Choosing moments to bound the energy of a C₁₁H₁₁ cation with one square in the Pariser–Parr–Pople model

The neutral parent is C₁₁H₁₁, with the SMILES [CH2]C1=CC(C=C(C=C)C=C)=C1. Its 11 carbons, numbered in that order, have one π orbital each, and the 11 bonds are 1–2–…–8, 9–10, 2–11, 4–11 and 6–9. The Hamiltonian is H = −t Σ hᵢⱼ + U Σ nᵢ↑nᵢ↓ + Σ Vᵢⱼ(nᵢ − 1)(nⱼ − 1), where hᵢⱼ = Σσ (c†ᵢσ cⱼσ + h.c.) hops along a bond. Here t = 2.4 eV and U = 11.26 eV. The geometry is idealized as flat, with bonds of 1.4 Å, regular rings, radial bonds from the rings and 120° angles in the chains; 11–4–5–6, 4–5–6–7, 9–6–7–8 and 5–6–9–10 are trans. The last sum has each pair of atoms once. At r Å apart, Vᵢⱼ is Ohno's form U/√(1 + (Ur/14.4)²) rounded to 0.01 eV, which at the shortest distances gives 7.59 eV at 1.40 Å, 6.11 eV at 1.98 Å and 5.25 eV at 2.425 Å.

E₀ is the lowest energy of this finite lattice model with 10 π electrons. Which of 10 families of constraints raise a lower bound on it most?

Bounds are rounded outwards (lower ones down, upper ones up), and in the table of candidates, shares between 1.5% and 2% are rounded down. Unless stated otherwise, gaps and percentages come from the printed numbers.

The Hückel levels are ±5.521, ±4.555, ±2.400 (twice), ±0.777 and 0 eV, so 10 free electrons close a shell below a gap of 0.777 eV, at a total of −31.31 eV. With the interaction, the best determinant found, with Sᶻ = 1, gives E₀ ≤ −23.194 eV, and a Lanczos vector of spin 1 over 213,444 determinants gives E₀ ≤ −24.340 eV. Their difference, 1.146 eV, serves as the correlation energy.

A ground state makes the matrix ⟨A†B⟩ positive semidefinite for A, B in any list of operators, and has ⟨A†(Σnᵢ − 10)⟩ = 0, so the least ⟨H⟩ under these conditions is a lower bound. The first list has 1, cᵢσ, nᵢ, nᵢ↑nᵢ↓, cᵢ↑cᵢ↓, the spins Sᵢ and their adjoints. Averaging over spin rotations leaves 407 unknown moments, and the bound is −32.538 eV. No state has the optimal moments found. They make atom 9 empty, single and double with probabilities p₀ = 0.073, p₁ = 0.927 and p₂ = 0.000, for which Cauchy–Schwarz limits √(⟨h₆₉⟩² + ⟨h₉,₁₀⟩²) to √(8p₁)(√p₀ + √p₂) = 0.74, yet they have √(0.931² + 1.704²) = 1.94.

At atom 2 the equations of motion are
  [c₂↑, H] = −2.4c₁↑ − 2.4c₃↑ − 2.4c₁₁↑ + 11.26n₂↓c₂↑ + φc₂↑,
  [n₂↓c₂↑, H] = 11.26n₂↓c₂↑ + φn₂↓c₂↑ − 2.4(n₂↓c₁↑ − S⁻₂c₁↓ + c†₁↓c₂↑c₂↓) − 2.4(n₂↓c₃↑ − S⁻₂c₃↓ + c†₃↓c₂↑c₂↓) − 2.4(n₂↓c₁₁↑ − S⁻₂c₁₁↓ + c†₁₁↓c₂↑c₂↓),
where φ = 7.59(n₁ − 1) + 7.59(n₃ − 1) + 7.59(n₁₁ − 1) + 6.11(n₄ − 1) + … is the potential of the other atoms.
They suggest some of these 10 candidates, each taken together with adjoints, spin-rotated images and i ↔ j:
- Hubbard operators: nᵢ↓cᵢ↑ on the 11 atoms
- bond hops: c†ᵢσ cⱼσ′ on the 11 bonds
- bond pairs: cᵢσ cⱼσ′ on the 11 bonds
- spin-dressed electrons: Sᶻᵢcⱼ↑ + S⁻ᵢcⱼ↓ on the 11 bonds
- charge-dressed electrons: nᵢcⱼ↑ on the 11 bonds
- pair-dressed holes: c†ⱼ↓cᵢ↑cᵢ↓ on the 11 bonds
- exchange operators: Sᵢ·Sⱼ on the 11 bonds
- assisted hops: Σσ (nᵢ,−σ − ½)c†ᵢσ cⱼσ on the 11 bonds
- distant spin dressings: Sᶻᵢcₖ↑ + S⁻ᵢcₖ↓ on the 12 pairs i, k two bonds apart
- two-site density matrices: ρ ⪰ 0 on the 11 bonds

Each round tries every candidate left. The table gives the share of the remaining gap that it closes, and the best is kept. A row ends when its family is kept, and too large means over 3500 moments. Nothing tried in round 6 reaches 2%, so we stop there. Figures for sets whose bounds aren't printed use unrounded values.

candidate | round 1 | round 2 | round 3 | round 4 | round 5 | round 6
Hubbard operators | 40% | 14% | 13% | 7% | 19%
bond hops | 64%
bond pairs | 25% | 11% | 21%
spin-dressed electrons | 0% | 23%
charge-dressed electrons | 28% | 10% | 16% | 14%
pair-dressed holes | 27% | 6% | 19% | 8% | 13% | too large
exchange operators | 0% | 1% | 2% | 3% | 1.9% | 1%
assisted hops | 26% | 17% | 19% | 5% | 8% | too large
distant spin dressings | 0% | 4% | 2% | 3% | 7% | too large
two-site density matrices | 29% | 4% | 13% | 3% | 3% | 1%

round | added | moments | largest block | seconds for the kept set | E₀ ≥ | gap/correlation energy
1 | bond hops | 930 | 44 | 1.3 | −27.265 | 255%
2 | spin-dressed electrons | 1303 | 44 | 2.4 | −26.589 | 196%
3 | bond pairs | 1480 | 44 | 2.8 | −26.121 | 155%
4 | charge-dressed electrons | 2178 | 55 | 7.9 | −25.875 | 134%
5 | Hubbard operators | 2706 | 66 | 13 | −25.578 | 108%

The spin-dressed electrons work together with the bond hops: they raise the bound by under 0.001 eV in round 1, but by 0.676 eV in round 2. Once the bond hops are in, the gain from Hubbard operators falls from 3.270 eV to 0.406 eV. Leaving one family out of the final set multiplies its gap by 1.77 (bond hops), 1.58 (spin-dressed electrons), 1.08 (bond pairs), 1.34 (charge-dressed electrons) and 1.24 (Hubbard operators).

Here are some uncertified moments of the optima found, beside the trial state's. Some spin correlations are left out.

moment | round 1 | round 2 | round 5 | trial state
⟨n₁⟩ | 0.819 | 0.808 | 0.800 | 0.781
⟨n₂⟩ | 0.960 | 0.961 | 0.987 | 0.997
⟨n₃⟩ | 0.917 | 0.909 | 0.895 | 0.948
⟨n₄⟩ | 0.957 | 0.966 | 0.963 | 0.928
⟨n₅⟩ | 0.915 | 0.909 | 0.923 | 0.917
⟨n₁↑n₁↓⟩ | 0.041 | 0.051 | 0.052 | 0.059
⟨n₂↑n₂↓⟩ | 0.144 | 0.188 | 0.205 | 0.211
⟨n₃↑n₃↓⟩ | 0.052 | 0.075 | 0.080 | 0.107
⟨n₄↑n₄↓⟩ | 0.121 | 0.171 | 0.190 | 0.190
⟨n₅↑n₅↓⟩ | 0.107 | 0.136 | 0.138 | 0.175
⟨h₁₂⟩ | 1.377 | 1.379 | 1.382 | 1.427
⟨h₂₃⟩ | 0.911 | 0.886 | 0.832 | 0.815
⟨h₂,₁₁⟩ | 0.915 | 0.893 | 0.846 | 0.807
⟨h₃₄⟩ | 1.003 | 0.975 | 0.922 | 0.882
⟨h₄₅⟩ | 1.097 | 1.117 | 1.139 | 1.197
⟨S₁·S₂⟩ | – | −0.254 | −0.280 | −0.288
⟨S₂·S₃⟩ | – | −0.116 | −0.115 | −0.101
⟨S₂·S₁₁⟩ | – | −0.117 | −0.117 | −0.099
⟨S₃·S₄⟩ | – | −0.141 | −0.135 | −0.106

The mean occupations per one-electron orbital, each rounded on its own, are:

level | round 1 | round 2 | round 5 | trial state
−5.521 | 1.996 | 1.989 | 1.962 | 1.969
−4.555 | 1.968 | 1.971 | 1.962 | 1.957
−2.400 | 1.980 | 1.951 | 1.903 | 1.917
−0.777 | 1.083 | 1.112 | 1.171 | 0.991
0.000 | 0.891 | 0.852 | 0.816 | 1.000
0.777 | 0.024 | 0.055 | 0.145 | 0.102
2.400 | 0.017 | 0.043 | 0.054 | 0.054
4.555 | 0.033 | 0.017 | 0.018 | 0.021
5.521 | 0.012 | 0.014 | 0.012 | 0.018

With the multipliers checked in interval arithmetic, the families kept give −25.578 ≤ E₀ ≤ −24.340 eV. For the plain Hubbard model on the same graph, in units of t, here is the bracket with the first list and Hubbard operators, and the share of it that one more family closes.

model | Hubbard, U = 1t | Hubbard, U = 2t | Hubbard, U = 4t
E₀ ≤ | −10.900 | −9.282 | −7.155
E₀ ≥ | −11.221 | −10.029 | −8.458
bond hops | 1% | 2% | 3%
bond pairs | 0% | 0% | 0%
spin-dressed electrons | 59% | 52% | 50%
charge-dressed electrons | 19% | 14% | 14%
pair-dressed holes | 8% | 6% | 5%
exchange operators | 0% | 0% | 0%
assisted hops | <0.1% | 1% | 3%
distant spin dressings | 50% | 42% | 38%
two-site density matrices | 2% | 3% | 7%